At which order in the interaction does each density-matrix bound fail? Diazomethane (H₂CNN), (6e, 6o)

The model geometry is planar C2v, with these bond lengths in Å: C–N1 1.29; N1–N2 1.14; each C–H 1.08. Angles: C–N1–N2 180°, H1–C–N1 118°. H is the Coulomb Hamiltonian of 6 electrons in the 6 active orbitals of a ¹A₁ CASSCF/def2-SVP solution, with 8 inner orbitals (6 a₁, 1 b₁, 1 b₂) kept full. The orbitals listed are the canonical Hartree–Fock orbitals of this H. This finite model is defined by its integrals in double precision, and its lower bounds say nothing about the continuum.

Orbitals (C2v labels; main atomic weights):
1 (a₁): σ(C–N1); N1 2p 33%, C 2p 33%, N1 2s 28%
2 (b₂): in-plane π(N1–N2); N1 2p 59%, N2 2p 39%
3 (b₁): mixed π; N2 2p 70%, C 2p 17%
4 (b₂): in-plane π*(N1–N2); N2 2p 60%, N1 2p 37%
5 (b₁): π*(C–N1, N1–N2); N1 2p 41%, N2 2p 28%
6 (a₁): σ*(C–N1); C 2p 38%, C 2s 21%, N1 2s 19%

The determinant Φ with occupations |222000⟩ lies at −147.7259 hartree. E is H's lowest singlet eigenvalue, in millihartree (mEh) from there, and −E will be called the correlation energy. Now let F be Φ's Fock operator and H(λ) = F + λ(H − F), with integrals again in double precision. E(λ) is its lowest singlet eigenvalue minus ⟨Φ|H(λ)|Φ⟩. How do the lower bounds on E(λ)/λ² depend on λ?

Energy bounds are rounded outwards (lower ones down, upper ones up). The gaps and percentages that follow come from the printed numbers.

⟨H⟩ is linear in the one- and two-electron density matrices (the moments), so its minimum under conditions that every state obeys is a lower bound, here certified in interval arithmetic. The minimizing moments are called the optimum. With annihilators a, occupations n = a†a and their total N, ⟨B†B⟩ ≥ 0 for any linear combination B of monomials aa (D), a†a† (Q) or a†a (G). For aaa (T1) or a†aa (T2), the three-electron terms cancel in ⟨B†B + BB†⟩ ≥ 0. The moments are spin-invariant, and obey the sum rules ⟨X(N − 6)⟩ = ⟨XS_z⟩ = 0 for X = 1 or a†a.

The orbital energies are −1020, −596, −456, 243, 286, 967 mEh. As λ → 0, E/λ² tends to the MP2 energy. In it, moving electrons i,j → a,b gives −c(x² + y² − xy)/Δ, with the repulsion integrals x = (i,a|j,b) and y = (i,b|j,a), the rise Δ in orbital energies, and c = 1, 2 or 4 orderings of the indices. The largest terms are:
2,3 → 4,5: (2,4|3,5) = 118 and (2,5|3,4) = 12, so −4×(118² + 12² − 118×12)/1581 = −32.0
2,2 → 4,4: (2,4|2,4) = 175, so −175²/1678 = −18.3
3,3 → 5,5: (3,5|3,5) = 149, so −149²/1484 = −15.0
1,1 → 6,6: (1,6|1,6) = 175, so −175²/3974 = −7.7
1,2 → 4,6: (1,4|2,6) = 23 and (1,6|2,4) = 58, so −4×(23² + 58² − 23×58)/2826 = −3.6
From unrounded integrals, all terms add up to −77.92 (uncertified).

Bounds on E/λ², from above by the numerically exact full-CI state Ψ, with each gap as a share of that correlation energy. Pauli caps each spin orbital at one electron, and – was not solved.
λ | weight of Φ | upper | D+Pauli | DQ | DG | DQG | DQG+T1 | DQG+T1+T2
1/32 | 0.99996 | −78.314 | −22368 (28462%) | −246.0 (214%) | −84.23 (7.6%) | −80.86 (3.3%) | −78.536 (0.28%) | –
1/16 | 0.99982 | −78.718 | −11719 (14787%) | −248.4 (216%) | −84.71 (7.6%) | −81.31 (3.3%) | −78.948 (0.29%) | –
1/8 | 0.9993 | −79.5498 | −6399 (7944%) | −253.9 (219%) | −85.72 (7.8%) | −82.26 (3.4%) | −79.808 (0.32%) | −79.5518 (0.0025%)
1/4 | 0.9969 | −81.3148 | −3744 (4504%) | −266.6 (228%) | −87.92 (8.1%) | −84.33 (3.7%) | −81.694 (0.47%) | −81.3290 (0.017%)
1/2 | 0.9864 | −85.3897 | −2413 (2726%) | −298 (249%) | −93.17 (9.1%) | −89.35 (4.6%) | −86.285 (1.0%) | −85.4982 (0.13%)
1 | 0.924 | −97.575 | −1688 (1630%) | −374 (283%) | −109.39 (12%) | −105.02 (7.6%) | −100.52 (3.0%) | −98.403 (0.85%)
2 | 0.234 | −172.082 | −1141 (563%) | −559 (225%) | −185.10 (7.6%) | −180.42 (4.8%) | −175.22 (1.8%) | −172.897 (0.47%)
−1/2 | 0.9902 | −72.2599 | −2771 (3735%) | −227.2 (214%) | −77.51 (7.3%) | −74.99 (3.8%) | −72.932 (0.93%) | −72.2870 (0.038%)
−1 | 0.966 | −67.4200 | −1769 (2524%) | −224.6 (233%) | −73.02 (8.3%) | −70.90 (5.2%) | −69.016 (2.4%) | −67.5485 (0.19%)
seconds at λ = 1 | – | – | 0.05 | 0.07 | 0.1 | 0.1 | 0.2 | 0.6

If a gap in E goes as λᵖ, then doubling λ multiplies the gap in E/λ² by 2ᵖ⁻².
conditions | λ | p
D+Pauli | 1/32 to 1/16 | 2 + log₂(11640.282/22289.686) = 1.1
DQ | 1/32 to 1/16 | 2 + log₂(169.682/167.686) = 2.0
DG | 1/32 to 1/16 | 2 + log₂(5.992/5.916) = 2.0
DQG | 1/32 to 1/16 | 2 + log₂(2.592/2.546) = 2.0
DQG+T1 | 1/32 to 1/16 | 2 + log₂(0.230/0.222) = 2.1
DQG+T1+T2 | 1/8 to 1/4 | 2 + log₂(0.0142/0.0020) = 4.8
To judge by these couplings: D+Pauli fails already at first order; DQ, DG, DQG and DQG+T1 get the second-order (MP2) term wrong; DQG+T1+T2 has an error that falls much faster than λ².

An eigenvalue is the least value of a condition's mean square over B with coefficients of norm 1. These are uncertified, like the moments below (– if above −10⁻⁵).
λ | 1/8 | 1/4 | 1/2 | 1 | 2 | −1/2 | −1
G at the DQ optimum | −0.0083 | −0.036 | −0.16 | −0.62 | −1.8 | −0.091 | −0.30
T1 at the DQG optimum | −0.00004 | −0.00020 | −0.00094 | −0.0049 | −0.047 | −0.00042 | −0.0019
T2 at the DQG optimum | −0.00006 | −0.00028 | −0.0014 | −0.0077 | −0.077 | −0.00069 | −0.0031

At λ = 1/4, the DQ optimum violates G, for example on orbitals 2 [in-plane π(N1–N2)], 3 [mixed π], 4 [in-plane π*(N1–N2)] and 5 [π*(C–N1, N1–N2)]. Take B₁ = a†₅↑a₃↑, B₂ = a†₃↓a₅↓ and B₃ = a†₂↑a₄↑.
rounded mean of | Ψ | DQ
B₁†B₁ = n₃↑(1−n₅↑) = n₃↑ − n₃↑n₅↑ | 0.9986 | 0.9954
B₂†B₂ = (1−n₃↓)n₅↓ = n₅↓ − n₃↓n₅↓ | 0.0013 | 0.0046
B₃†B₃ = (1−n₂↑)n₄↑ = n₄↑ − n₂↑n₄↑ | 0.0015 | 0.0046
B₁†B₂ = a†₃↑a₅↑a†₃↓a₅↓ = a†₃↑a†₃↓a₅↓a₅↑ | −0.0262 | −0.0738
B₁†B₃ = a†₃↑a₅↑a†₂↑a₄↑ = a†₂↑a†₃↑a₅↑a₄↑ | −0.0168 | −0.0678
B₂†B₃ = a†₅↓a₃↓a†₂↑a₄↑ = −a†₂↑a†₅↓a₄↑a₃↓ | 0.0009 | 0.0000
For B = B₁ + 5B₂ + 5B₃, the last column gives ⟨B†B⟩ = 0.9954 + 25×0.0046 + 25×0.0046 − 10×0.0738 − 10×0.0678 + 50×0.0000 = −0.1906, against 0.6836 in Ψ.

At λ = 1/4, the DQG optimum violates T1, for example on orbitals 2 [in-plane π(N1–N2)], 3 [mixed π], 4 [in-plane π*(N1–N2)] and 5 [π*(C–N1, N1–N2)]. Take B₁ = a₅↓a₃↑a₂↑ and B₂ = a₄↑a₂↓a₂↑ (braces are anticommutators).
rounded mean of | Ψ | DQG
{B₁†, B₁} = n₂↑n₃↑n₅↓ + (1−n₂↑)(1−n₃↑)(1−n₅↓) = 1 − n₂↑ − n₃↑ − n₅↓ + n₂↑n₃↑ + n₂↑n₅↓ + n₃↑n₅↓ | 0.00058 | 0.00060
{B₂†, B₂} = n₂↑n₂↓n₄↑ + (1−n₂↑)(1−n₂↓)(1−n₄↑) | 0.00003 | −0.00001
{B₁†, B₂} = [n₂↑ + (1−n₂↑)]a†₃↑a†₅↓a₄↑a₂↓ = a†₃↑a†₅↓a₄↑a₂↓ | 0.00010 | 0.00021
The last column's −0.00001 for B₂ is already impossible, and the cross term makes it worse. For B = B₁ − 2B₂, ⟨B†B + BB†⟩ = 0.00060 − 4×0.00001 − 4×0.00021 = −0.00028, against 0.00030 in Ψ.

At λ = 1/4, the DQG optimum violates T2, for example on orbitals 1 [σ(C–N1)], 2 [in-plane π(N1–N2)], 4 [in-plane π*(N1–N2)] and 6 [σ*(C–N1)]. Take B₁ = a†₂↑a₆↑a₁↑ and B₂ = a†₁↓a₄↓a₁↑.
rounded mean of | Ψ | DQG
{B₁†, B₁} = n₁↑(1−n₂↑)n₆↑ + (1−n₁↑)n₂↑(1−n₆↑) = n₂↑ − n₁↑n₂↑ + n₁↑n₆↑ − n₂↑n₆↑ | 0.00003 | 0.00000
{B₂†, B₂} = n₁↑(1−n₁↓)n₄↓ + (1−n₁↑)n₁↓(1−n₄↓) | 0.00003 | −0.00001
{B₁†, B₂} = −[n₁↑ + (1−n₁↑)]a†₁↓a†₆↑a₄↓a₂↑ = −a†₁↓a†₆↑a₄↓a₂↑ | −0.00002 | −0.00007
The last column's −0.00001 for B₂ is already impossible, and the cross term makes it worse. For B = B₁ + B₂, ⟨B†B + BB†⟩ = 0.00000 − 0.00001 − 2×0.00007 = −0.00015, against 0.00002 in Ψ.

At λ = 2, the DQ optimum violates G, for example on orbitals 1 [σ(C–N1)], 3 [mixed π] and 6 [σ*(C–N1)]. Take B₁ = a†₃↑a₁↓ and B₂ = a†₃↑a₆↓.
rounded mean of | Ψ | DQ
B₁†B₁ = n₁↓(1−n₃↑) = n₁↓ − n₁↓n₃↑ | 0.364 | 0.104
B₂†B₂ = (1−n₃↑)n₆↓ = n₆↓ − n₃↑n₆↓ | 0.020 | 0.041
B₁†B₂ = (1 − n₃↑)a†₁↓a₆↓ | 0.021 | 0.375
In the last column the cross term's size exceeds the Cauchy–Schwarz limit √(0.104×0.041) = 0.065. For B = B₁ − B₂, ⟨B†B⟩ = 0.104 + 0.041 − 2×0.375 = −0.605, against 0.342 in Ψ.

At λ = −1, the DG optimum violates Q, for example on orbitals 1 [σ(C–N1)], 3 [mixed π] and 5 [π*(C–N1, N1–N2)]. Take B₁ = a†₅↑a†₅↓, B₂ = a†₃↑a†₃↓ and B₃ = a†₁↑a†₁↓.
rounded mean of | Ψ | DG
B₁†B₁ = (1−n₅↑)(1−n₅↓) = 1 − n₅↑ − n₅↓ + n₅↑n₅↓ | 0.9753 | 0.9745
B₂†B₂ = (1−n₃↑)(1−n₃↓) = 1 − n₃↑ − n₃↓ + n₃↑n₃↓ | 0.0076 | 0.0079
B₃†B₃ = (1−n₁↑)(1−n₁↓) = 1 − n₁↑ − n₁↓ + n₁↑n₁↓ | 0.0015 | 0.0018
B₁†B₂ = a₅↓a₅↑a†₃↑a†₃↓ = a†₃↑a†₃↓a₅↓a₅↑ | 0.0851 | 0.0919
B₁†B₃ = a₅↓a₅↑a†₁↑a†₁↓ = a†₁↑a†₁↓a₅↓a₅↑ | 0.0073 | 0.0318
B₂†B₃ = a₃↓a₃↑a†₁↑a†₁↓ = a†₁↑a†₁↓a₃↓a₃↑ | 0.0009 | 0.0005
For B = B₁ − 7B₂ − 5B₃, the last column gives ⟨B†B⟩ = 0.9745 + 49×0.0079 + 25×0.0018 − 14×0.0919 − 10×0.0318 + 70×0.0005 = −0.1630, against 0.1838 in Ψ.

The DQ gap is 23 times the DG gap with repulsion (λ = 1), and 28 times it with attraction (λ = −1).